Covering a molecule with small reduced density matrices: 9 electrons in 8 orbitals of the radical [CH2]SCC with its C1–S bond stretched to 1.90 Å

The radical C₃H₇S (SMILES [CH2]SCC, with its heavy atoms numbered from the left), with its C1–S bond stretched from 1.70 to 1.90 Å. Bond lengths in Å: S–C3 1.83; C1–H5 1.07. We keep 9 electrons in 8 localized ROHF/cc-pVDZ orbitals of the doublet, and freeze the other 32. Filled in the mean field: 1 = σ(C1–H5), 2 = σ(S–C3), 3 = σ(C1–S), 4 = p(S). Half filled: 5 = p(C1). Empty: 6 = σ*(C1–S), 7 = σ*(S–C3), 8 = σ*(C1–H5).

H = Σ h_pq E_pq + ½ Σ (pq|rs)(E_pq E_rs − δ_qr E_ps), where E_pq = a_p†a_q + b_p†b_q, and a and b annihilate up and down electrons. Our bounds are for this finite model, defined by these rounded integrals, with h_pq = h_qp, (pq|rs) = (qp|rs) = (rs|pq) and all others zero. Repulsion integrals under 15 were replaced by their mean field. All energies are in millihartree.
h11 = −3444, h22 = −3318, h33 = −3805, h44 = −3025, h55 = −3036, h66 = −3110, h77 = −2506, h88 = −2501, h12 = 18, h13 = −119, h14 = 7, h15 = 21, h16 = −127, h17 = −23, h18 = −346, h23 = −106, h24 = 6, h25 = 3, h26 = 93, h27 = −305, h34 = 4, h35 = 24, h36 = −84, h37 = −51, h38 = −44, h45 = −103, h56 = −42, h57 = 6, h58 = −2, h67 = 23, h68 = −36, h78 = 25
(11|11) = 708, (11|22) = 189, (11|33) = 370, (11|44) = 230, (11|55) = 462, (11|66) = 383, (11|77) = 190, (11|88) = 643, (22|22) = 611, (22|33) = 340, (22|44) = 381, (22|55) = 233, (22|66) = 331, (22|77) = 522, (22|88) = 192, (33|33) = 590, (33|44) = 385, (33|55) = 415, (33|66) = 511, (33|77) = 322, (33|88) = 372, (44|44) = 449, (44|55) = 270, (44|66) = 369, (44|77) = 358, (44|88) = 227, (55|55) = 526, (55|66) = 415, (55|77) = 225, (55|88) = 451, (66|66) = 496, (66|77) = 316, (66|88) = 383, (77|77) = 505, (77|88) = 191, (88|88) = 639
(15|15) = 41, (16|16) = 22, (18|18) = 150, (24|24) = 24, (27|27) = 127, (34|34) = 27, (35|35) = 25, (36|36) = 128, (38|38) = 16, (45|45) = 29, (46|46) = 19, (47|47) = 17, (56|56) = 24, (58|58) = 26, (68|68) = 20
(11|17) = 23, (11|26) = −15, (11|27) = 26, (11|36) = 109, (11|38) = 29, (11|45) = 57, (11|56) = 22, (22|16) = 15, (22|18) = 25, (22|27) = −28, (22|36) = −68, (22|37) = 25, (22|45) = −38, (33|13) = 23, (33|16) = 30, (33|18) = 78, (33|23) = 18, (33|26) = −24, (33|27) = 64, (33|36) = 36, (33|45) = 22, (33|67) = −15, (44|16) = 18, (44|18) = 28, (44|27) = 72, (44|36) = −66, (44|45) = −42, (55|15) = −21, (55|18) = 98, (55|26) = −15, (55|27) = 27, (55|35) = −24, (55|36) = 108, (55|45) = 63, (66|13) = 17, (66|16) = 21, (66|18) = 86, (66|26) = −15, (66|27) = 62, (66|36) = 45, (66|45) = 17, (77|18) = 22, (77|27) = −51, (77|36) = −62, (77|37) = 17, (77|45) = −34, (88|17) = 20, (88|26) = −15, (88|27) = 24, (88|36) = 112, (88|38) = 22, (88|45) = 55, (88|56) = 19
(13|16) = 15, (13|18) = 15, (15|35) = 15, (15|58) = 25, (16|68) = 16, (18|36) = 42, (18|45) = 17, (24|47) = 18, (27|36) = −24, (34|46) = −16, (35|56) = 18, (36|45) = 44, (38|68) = 16

We want to raise a lower bound on the energy E of the lowest doublet by treating small clusters of orbitals exactly. Which clusters should they be, and how much does it matter that they agree where they overlap? The variational 2-RDM (two-electron reduced density matrix) lower bound, or bootstrap, is a semidefinite program. Its unknowns are the one- and two-body moments (expectation values), and it minimizes ⟨H⟩ under conditions that the true state meets. The moments that it finds, the minimizer, need not be those of any state. They can be taken real, and averaged over spin rotations. For an open shell, averaging over rotations makes the program smaller but the bound weaker. We start with the sum rules ⟨N⟩ = 9, ⟨E_pq N⟩ = 9⟨E_pq⟩ and ⟨S²⟩ = ¾, and with ⟨O†O⟩ ≥ 0 for every O that removes two electrons (the P condition), adds two (Q) or moves one (G). At each step we try several further conditions, and keep the cheapest that gains at least three quarters as much as the best.

For orbital 1, say, α1 = a1†a1, β1 = b1†b1, α1′ = 1 − α1, n1 = E11, m1 = 2 − n1, q1 = n1 − 1, S1 is its spin, and z1, s1 and d1 project on zero, single and double occupation. A configuration lists the number of electrons in each orbital. The upper bound comes from a truncated configuration-interaction (CI) trial state, here multireference CISD (up to two electrons moved from 22221000 or 22021200), at −17767.728. Its main configurations, with their weights rounded down, are 22221000 96.1%, 22021200 0.94%, 20221020 0.79%, 02221002 0.64%, 22112100 0.41%, 22212000 0.22%. We build several such states with the help of full CI, which is affordable here, and pick one with a small error. Full CI also guides the search, by showing how much is left to gain. Numbers are computed in floating point unless they are called proved. Proved bounds are rounded outwards. Unproved energies and gains can be off by 1 in their last digit, as we round them so that they add up. Working uses the printed numbers, an expectation value given without working uses the unrounded moments, and a 0 may be a small number rounded.

Step 1. P, Q and G give −17775.520, which leaves a gap of 7.792. We show a few of the moments, rounded, in units of 10⁻⁴. We mostly pick ones that differ a lot from the trial state's, or that a test below depends on.
moment | meaning | trial state | minimizer
d8 | σ*(C1–H5) doubly occupied | 66 | 98
m1n7 | holes in σ(C1–H5) times electrons in σ*(S–C3) | 0 | 167
n6n7 | electrons in σ*(C1–S) times electrons in σ*(S–C3) | 11 | 177
S2·S5 | spin correlation of σ(S–C3) and p(C1) | 0 | 41
S5·S7 | spin correlation of p(C1) and σ*(S–C3) | 0 | 29
E63 | an electron from σ(C1–S) to σ*(C1–S) | −129 | −192
E51E85 | electrons from σ(C1–H5) to p(C1) and from p(C1) to σ*(C1–H5) | −509 | −928
Against the trial state, the minimizer changes the terms of H that move no electrons by +11.27. Among the others, it saves most on moving an electron from σ(C1–S) to σ*(C1–S) (−3.15), then a pair from σ(C1–H5) to σ*(C1–H5) (−2.77), then two electrons from σ(C1–S) and p(S) to p(C1) and σ*(C1–S) (−2.69).

Erdahl's T1 condition is ⟨O†O + OO†⟩ ≥ 0 for any sum O of products of three annihilators. The three-body terms cancel. T2 is like T1, but for products of a creator followed by two annihilators. The negative eigenvalues of the whole T1 matrix, over spin orbitals, add up to −1788 in those units, with most weight on products of the orbitals 356 (9%), 158 (8%), 556 (6%) and 257 (6%). Those of T2 add up to −8657, led by 6†36 (3%), 6†56 (3%), 6†18 (2%) and 8†18 (2%).

To find the numbered tests, we scan thousands of simple inequalities at the minimizer, and pick a few that it breaks, favouring short ones with a large estimated gain.

(1) An odd number of electrons in p(C1) leaves a net spin. With Y = q5 and T = 2 S2 − S5 + 2 S7, Y + 2Tz is odd, so its square is at least 1, and averaging over rotations gives 3Y² + 4T² ≥ 3.
⟨Y²⟩ = ⟨1 − s5⟩ = 10000 − 9886 = 114
⟨T²⟩ = ⟨3 s2 + ¾ s5 + 3 s7 − 4 S2·S5 + 8 S2·S7 − 4 S5·S7⟩ = 3(19) + ¾(9886) + 3(10) − 4(41) + 8(−5) − 4(29) = 7181.5
⟨3Y² + 4T² − 3⟩ = 3(114) + 4(7181.5) − 30000 = −932, which is impossible. The trial state gives 78.

(2) This tests the amplitude for moving an electron from σ(C1–H5) to σ*(C1–H5) with the T2 operators u = b8†a1a8 and v = b5†a5a8, writing (u,v) for ⟨u†v + vu†⟩.
(u,u) = ⟨α1α8β8′ + α1′α8′β8⟩ = ⟨½ n8 − d8 + ⅔ S1·S8⟩ = ½(201) − 98 + ⅔(−3) = 0.5
(v,v) = ⟨α5β5′α8 + α5′β5α8′⟩ = ⟨½ s5 + ⅔ S5·S8⟩ = ½(9886) + ⅔(−7) ≈ 4938
(u,v) = ⟨−a5†b8†b5a1⟩ = ⟨−⅙ E81 − ⅙ E81q5 − ⅓ E51E85⟩ = −⅙(−38) − ⅙(−16) − ⅓(−928) ≈ 318
For O = 20u − v, (O,O) = 400(0.5) + 4938 − 40(318) = −7582, which is impossible. The trial state gives 2386.

We can ask that a few orbitals have a positive reduced density matrix, with only the electron numbers and spins that the other orbitals can complete. Its higher moments are new unknowns, shared with any other condition on those orbitals.
A condition's cost is its number of Lagrange multipliers: one for an equation or inequality, and r(r + 1)/2 for each spin block with r rows, which makes 6304 for P, Q and G. Its least eigenvalue is that of its matrix at the current minimizer, in the moments' units, with a row for each distinct product of operators. Its gain is the rise in the bound when we add it and solve again. A density matrix has a row for each allowed state. Higher moments are chosen to make the least eigenvalue as large as possible, even where kept conditions share them.
We rank the small sets of orbitals by an estimate of their gain, and try the leading ones and a few others.
condition | cost | least eigenvalue | gain
density matrix of {1,5,8} | 105 | −4.9 | 2.011
density matrix of {1,6,8} | 105 | −1.6 | 0.456
density matrix of {2,5,7} | 105 | −4.7 | 0.188
density matrix of {3,5,6} | 105 | −6.1 | 1.395
density matrix of {3,7,8} | 105 | −1.6 | 0.044
We keep the density matrix of {1,5,8}, and the gap falls to 5.781.

T2′ extends T2 by letting each of its two squares add its own single annihilators, on any of the same orbitals, to O. Braces limit O to some orbitals. Doublet or quartet limits O to that spin. Occupation probabilities are only the diagonal of a density matrix: each pattern of up and down electrons on the orbitals gets a nonnegative probability. Three-positivity is ⟨O†O⟩ ≥ 0 for every O with terms of degree one and three, with the three-body moments as new unknowns.
How much of that density matrix was needed? Each of these follows from it, and is tried in its place.
condition | cost | least eigenvalue | gain | part of its gain
occupation probabilities of {1,5,8} | 36 | −0.54 | 0.061 | 3%
T1 on {1,5,8} | 37 | −49 | 1.310 | 65%
quartet T2 on {1,5,8} | 45 | −22 | 1.073 | 53%
density matrices of {1,5}, {1,8} and {5,8} | 45 | −2.2 | 0.028 | 1%
T2′ on {1,5,8} | 606 | −63 | 1.870 | 93%
T1 on {1,5,8} plus T2′ on {1,5,8} | 643 | – | 1.950 | 97%
three-positivity on {1,5,8} | 1094 | −49 | 1.977 | 98%

Step 2. The unit is now 10⁻⁵.
moment | meaning | trial state | minimizer
d6 | σ*(C1–S) doubly occupied | 1045 | 1575
m1n7 | holes in σ(C1–H5) times electrons in σ*(S–C3) | 3 | 1483
S2·S5 | spin correlation of σ(S–C3) and p(C1) | −4 | 360
E63 | an electron from σ(C1–S) to σ*(C1–S) | −1290 | −1907
E53E65 | electrons from σ(C1–S) to p(C1) and from p(C1) to σ*(C1–S) | −5032 | −11520

(3) This tests the amplitude for moving an electron from σ(C1–S) to σ*(C1–S) with the T2 operators u = b6†a3a6 and v = b5†a5a6.
(u,u) = ⟨α3α6β6′ + α3′α6′β6⟩ = ⟨½ n6 − d6 + ⅔ S3·S6⟩ = ½(3772) − 1575 + ⅔(−468) = −1, which is already impossible
(v,v) = ⟨α5β5′α6 + α5′β5α6′⟩ = ⟨½ s5 + ⅔ S5·S6⟩ = ½(98919) + ⅔(−365) ≈ 49216
(u,v) = ⟨−a5†b6†b5a3⟩ = ⟨−⅙ E63 − ⅙ E63q5 − ⅓ E53E65⟩ = −⅙(−1907) − ⅙(−824) − ⅓(−11520) ≈ 4295
For O = 12u − v, (O,O) = 144(−1) + 49216 − 24(4295) = −54008, which is impossible. The trial state gives 22964.

(4) The spin of p(C1) can couple to σ(S–C3) only while that holds one electron, and S2·S5 is −¾ in a singlet and ¼ in a triplet. So S2·S5 ≤ ¼ s2.
⟨¼ s2 − S2·S5⟩ = ¼(198) − 360 = −310.5, which is impossible. The trial state gives 30.

An independent density matrix keeps its higher moments to itself, which matters only if it has two or more orbitals in common with another.
condition | cost | least eigenvalue | gain if independent | gain
density matrix of {2,5} | 15 | −156 | – | 0.045
density matrix of {1,3,8} | 105 | −17 | 0.510 | 0.558
density matrix of {1,6,8} | 105 | −18 | 0.361 | 0.364
density matrix of {2,5,7} | 105 | −41 | – | 0.147
density matrix of {2,6,8} | 105 | −6.8 | – | 0.002
density matrix of {3,5,6} | 105 | −52 | – | 1.246
We keep the density matrix of {3,5,6}, and the gap falls to 4.535.

Step 3. The unit is now 10⁻⁴.
moment | meaning | trial state | minimizer
z2 | σ(S–C3) empty | 81 | 90
m1n7 | holes in σ(C1–H5) times electrons in σ*(S–C3) | 0 | 137
n6n7 | electrons in σ*(C1–S) times electrons in σ*(S–C3) | 11 | 141
S2·S5 | spin correlation of σ(S–C3) and p(C1) | 0 | 31
E63E54 | electrons from σ(C1–S) to σ*(C1–S) and from p(S) to p(C1) | −893 | −1143

The negative eigenvalues of T1 add up to −1528, led by 237 (6%), 158 (6%), 247 (6%) and 257 (5%). Those of T2 add up to −6986, led by 6†18 (2%), 6†27 (2%), 3†18 (2%) and 5†27 (2%).

(5) W = S2·S3 − 2 S2·S5 vanishes unless σ(S–C3) has an unpaired electron. If only orbital 3 has one too, W ≥ −¾, and if only 5 has, W ≥ −½. If both have, W is −¼ in the quartet and ¼ ± ½√7 in the doublets. So, rounding down, W ≥ −(9/8) s2.
⟨(9/8) s2 + S2·S3 − 2 S2·S5⟩ = (9/8)(22) + (−13) − 2(31) ≈ −50, which is impossible. The trial state gives 11.

condition | cost | least eigenvalue | gain if independent | gain
density matrix of {1,3,6} | 105 | −0.84 | 0.184 | 0.344
density matrix of {1,3,8} | 105 | −1.4 | 0.487 | 0.521
density matrix of {1,6,8} | 105 | −2.2 | 0.276 | 0.287
density matrix of {2,3,5} | 105 | −3.3 | 0.018 | 0.019
density matrix of {4,6,8} | 105 | −1.9 | – | 0.027
We keep the density matrix of {1,3,8}, and the gap falls to 4.014.

In one more step we solve with 7 conditions, but the one that we would keep narrows the gap by only 4%. We stop without it.

These three additions cost 315. Leaving out each addition in turn would lose 1.916, 1.209 and 0.521. For comparison, P, Q and G would leave 2.719 with all of T1 at a cost of 15792, or 0.852 with all of T2′ at a cost of 164856.

For the member of the multiplet with Sz = S, which S₊ annihilates, instead of the average over rotations, P, Q and G alone would cost 18200 and leave an energy gap of 3.879.

For the conditions that we kept, the Lagrange multipliers write H as a constant plus terms with nonnegative expectation values (a sum-of-squares certificate, too long to print). Rounding them and the trial state, checking in exact arithmetic and rounding the result outwards proves −17771.742 ≤ E ≤ −17767.727.
Evaluating the certificate in the trial state shows where the remaining gap is, rounded so as to add up: 0.326 in P, 0.768 in Q, 2.500 in G, 0.084 in the density matrix of {1,5,8}, 0.206 in the density matrix of {3,5,6} and 0.130 in the density matrix of {1,3,8}. Full CI gives −17768.392, so 0.664 of the gap is the trial state's own error.